Stability against breakup of charges (−2, −2, +3, +3) of masses (10, 3, 2, 1)

Four point charges move in continuous three-dimensional space, with H = Σ pᵢ²/2mᵢ + Σᵢ<ⱼ qᵢqⱼ/rᵢⱼ and ħ = 1. Particles 1 to 4 have charges −2, −2, +3, +3 and masses 10, 3, 2, 1. E is the bottom of the spectrum, at zero total momentum. Labels such as 13 name groups of particles. Is there a bound state, and by how much?

All bounds are rounded outwards (lower ones down, upper ones up). Percentages come from the printed numbers and, except the first trial function's, are rounded down.

By the HVZ theorem the continuum starts at the lowest breakup into two fragments. A trial energy proves binding only against lower bounds on those. A fragment with no attraction counts as 0, and a pair with attraction −g/r and ν = 1/mᵢ + 1/mⱼ has −g²/(2ν). Triples are bounded below by a verified local energy (Barta) or by their pairs. Upper bounds come from Gaussians or from their own breakups. Rounded outwards:
13: g = 6, ν = 0.6, energy −30
14: g = 6, ν = 1.1, energy [−16.364, −16.363]
23: g = 6, ν = 5/6, energy −21.6
24: g = 6, ν = 4/3, energy −13.5
123: [−35.698, −35.564], at least 18% below its pair 13
124: [−20.883, −20.827], at least 27% below its pair 14
134: [−30.049, −30.000], not shown to be below its pair 13
234: [−21.628, −21.600], not shown to be below its pair 23

The breakups are:
fragments | their charges | energy
13 + 24 | +1, +1 | −43.5
14 + 23 | +1, +1 | [−37.964, −37.963]
123 + 4 | −1, +3 | [−35.698, −35.564]
134 + 2 | +4, −2 | [−30.049, −30.000]
234 + 1 | +4, −2 | [−21.628, −21.600]
124 + 3 | −1, +3 | [−20.883, −20.827]
12 + 34 | −4, +6 | 0
The lowest is 13 + 24.

A first trial function is exp(−Σ aᵢⱼrᵢⱼ²), with a₁₃ = 28, a₁₄ = 0.057, a₂₃ = 0.099, a₂₄ = 5.7 and the rest zero. Its kinetic energy is (3/2)Σaν ≈ (3/2)(28 × 0.6 + 0.057 × 1.1 + 0.099 × 5/6 + 5.7 × 4/3) ≈ 36.8. Each ⟨1/r⟩ is √(8/(πΩ)), where Ω is the pair's resistance in a network of conductances aᵢⱼ: Ω₁₂ = 6.448, Ω₁₃ = 0.03567, Ω₁₄ = 6.495, Ω₂₃ = 6.438, Ω₂₄ = 0.1743, Ω₃₄ = 6.485. The potential energy is 4 × 0.6284 − 6 × 8.449 − 6 × 0.6262 − 6 × 0.6289 − 6 × 3.822 + 9 × 0.6266 ≈ −73.0. The total, about −36.2, is 17% short of −43.500.

Sums of such Gaussians, with every aᵢⱼ locally optimized as a random search adds terms, under a growing cap on their widths, give in ball arithmetic the upper bounds U. Margins are relative, and rounded down.
Gaussians | U | margin below −43.500 | seconds
1 | −36.5 | −16.1% | 0.07
3 | −41.7 | −4.14% | 0.2
8 | −43.1 | −0.920% | 0.7
20 | −43.332 | −0.387% | 1.5
60 | −43.403 | −0.223% | 3.4
200 | −43.468 | −0.0736% | 13

The best U stays 0.032 above the fragments' upper bound, with ⟨r₃₄⟩ = 36 in the last trial state. So no binding is found, though these bounds don't exclude it. A separate splitting of H into triples gives E ≥ −49.63, so the binding energy is at most 6.13.